Conserved strings in an Ising model with transverse fields on some sites on a triangular prism

Each site has a spin ½ with Pauli matrices X, Y, Z, and a string is a product of these. Find the lowest eigenvalue E₀, and the next, of
  (a) H = −Z₁Z₂ − Z₁Z₃ + 2Z₁Z₄ − Z₂Z₃ + 2Z₂Z₅ + 2Z₃Z₆ − Z₄Z₅ − Z₄Z₆ − Z₅Z₆ − 2X₂
  (b) H = 2Z₁Z₂ + 2Z₁Z₃ + 2Z₁Z₄ + 2Z₂Z₃ + 2Z₂Z₅ + 2Z₃Z₆ + 2Z₄Z₅ + 2Z₄Z₆ + 2Z₅Z₆ − X₄

Lower bounds are rounded down. Percentages come from the rounded numbers as printed.

(a) A sum Σ aP of mutually anticommuting strings squares to Σ a², so it is at least −√(Σ a²). Splitting the terms into such groups,
  −2X₂ + 2Z₂Z₅ ≥ −√(4 + 4) = −2√2
  −Z₁Z₂ − Z₁Z₃ − Z₂Z₃ + 2Z₁Z₄ − Z₄Z₅ + 2Z₃Z₆ − Z₄Z₆ − Z₅Z₆ ≥ −10 (term by term)
and E₀ ≥ −10 − 2√2 ≥ −12.8285.

The independent strings q₁ = Z₁Z₃, q₂ = Z₁Z₄, q₃ = Z₁Z₅ and q₄ = Z₃Z₆ commute with each other and with every term, so each can be set to ±1. Since Z₂Z₃ = q₁·Z₁Z₂, Z₂Z₅ = q₃·Z₁Z₂, Z₁Z₃ = q₁, Z₁Z₄ = q₂, Z₃Z₆ = q₄, Z₄Z₅ = q₂q₃, Z₄Z₆ = q₁q₂q₄, Z₅Z₆ = q₁q₃q₄,
  H = −q₁ + 2q₂ + 2q₄ − q₂q₃ − q₁q₂q₄ − q₁q₃q₄ + (−1 − q₁ + 2q₃)Z₁Z₂ − 2X₂.
Here Z₁Z₂ and X₂ anticommute. In a sector their sum is traceless, and gives a square root with either sign.

Each row is a sector. Its lowest level is the constant, if any, minus the length of each vector of coefficients.
q₁ q₂ q₃ q₄ | constant | coefficients of Z₁Z₂, X₂ | lowest level
+ + + + | 0 | (0, −2) | −2
+ + + − | 0 | (0, −2) | −2
+ + − + | 4 | (−4, −2) | 4 − 2√5 ≈ −0.472
+ + − − | 0 | (−4, −2) | −2√5 ≈ −4.472
+ − + + | 0 | (0, −2) | −2
+ − + − | −4 | (0, −2) | −6
+ − − + | 0 | (−4, −2) | −2√5 ≈ −4.472
+ − − − | −8 | (−4, −2) | −8 − 2√5 ≈ −12.472
− + + + | 6 | (2, −2) | 6 − 2√2 ≈ 3.172
− + + − | −2 | (2, −2) | −2 − 2√2 ≈ −4.828
− + − + | 6 | (−2, −2) | 6 − 2√2 ≈ 3.172
− + − − | 2 | (−2, −2) | 2 − 2√2 ≈ −0.828
− − + + | 2 | (2, −2) | 2 − 2√2 ≈ −0.828
− − + − | −2 | (2, −2) | −2 − 2√2 ≈ −4.828
− − − + | −2 | (−2, −2) | −2 − 2√2 ≈ −4.828
− − − − | −2 | (−2, −2) | −2 − 2√2 ≈ −4.828

Each choice of the q's and of the roots' signs holds two states. So E₀ = −8 − 2√5 ≈ −12.4721, with two states. The next level is −6, and the gap is 2 + 2√5 ≈ 6.4721. The first bound was 2.9% too low.

(b) Grouping the terms,
  −X₄ + 2Z₁Z₄ ≥ −√(1 + 4) = −√5
  2Z₁Z₂ + 2Z₁Z₃ + 2Z₂Z₃ + 2Z₂Z₅ + 2Z₄Z₅ + 2Z₃Z₆ + 2Z₄Z₆ + 2Z₅Z₆ ≥ −16 (term by term)
and E₀ ≥ −16 − √5 ≥ −18.2361.

The independent strings q₁ = Z₁Z₂, q₂ = Z₁Z₃, q₃ = Z₁Z₅ and q₄ = Z₁Z₆ commute with each other and with every term, so each can be set to ±1. Since Z₄Z₅ = q₃·Z₁Z₄, Z₄Z₆ = q₄·Z₁Z₄, Z₁Z₂ = q₁, Z₁Z₃ = q₂, Z₂Z₃ = q₁q₂, Z₂Z₅ = q₁q₃, Z₃Z₆ = q₂q₄, Z₅Z₆ = q₃q₄,
  H = 2q₁ + 2q₂ + 2q₁q₂ + 2q₁q₃ + 2q₂q₄ + 2q₃q₄ + (2 + 2q₃ + 2q₄)Z₁Z₄ − X₄.
Here Z₁Z₄ and X₄ anticommute. In a sector their sum is traceless, and gives a square root with either sign.

q₁ q₂ q₃ q₄ | constant | coefficients of Z₁Z₄, X₄ | lowest level
+ + + + | 12 | (6, −1) | 12 − √37 ≈ 5.917
+ + + − | 4 | (2, −1) | 4 − √5 ≈ 1.764
+ + − + | 4 | (2, −1) | 4 − √5 ≈ 1.764
+ + − − | 4 | (−2, −1) | 4 − √5 ≈ 1.764
+ − + + | 0 | (6, −1) | −√37 ≈ −6.083
+ − + − | 0 | (2, −1) | −√5 ≈ −2.236
+ − − + | −8 | (2, −1) | −8 − √5 ≈ −10.236
+ − − − | 0 | (−2, −1) | −√5 ≈ −2.236
− + + + | 0 | (6, −1) | −√37 ≈ −6.083
− + + − | −8 | (2, −1) | −8 − √5 ≈ −10.236
− + − + | 0 | (2, −1) | −√5 ≈ −2.236
− + − − | 0 | (−2, −1) | −√5 ≈ −2.236
− − + + | −4 | (6, −1) | −4 − √37 ≈ −10.083
− − + − | −4 | (2, −1) | −4 − √5 ≈ −6.236
− − − + | −4 | (2, −1) | −4 − √5 ≈ −6.236
− − − − | 4 | (−2, −1) | 4 − √5 ≈ 1.764

Each choice of the q's and of the roots' signs holds two states. So E₀ = −8 − √5 ≈ −10.2361, with four states. The next level is −4 − √37, and the gap is 4 + √5 − √37 ≈ 0.1533. The first bound was 78% too low.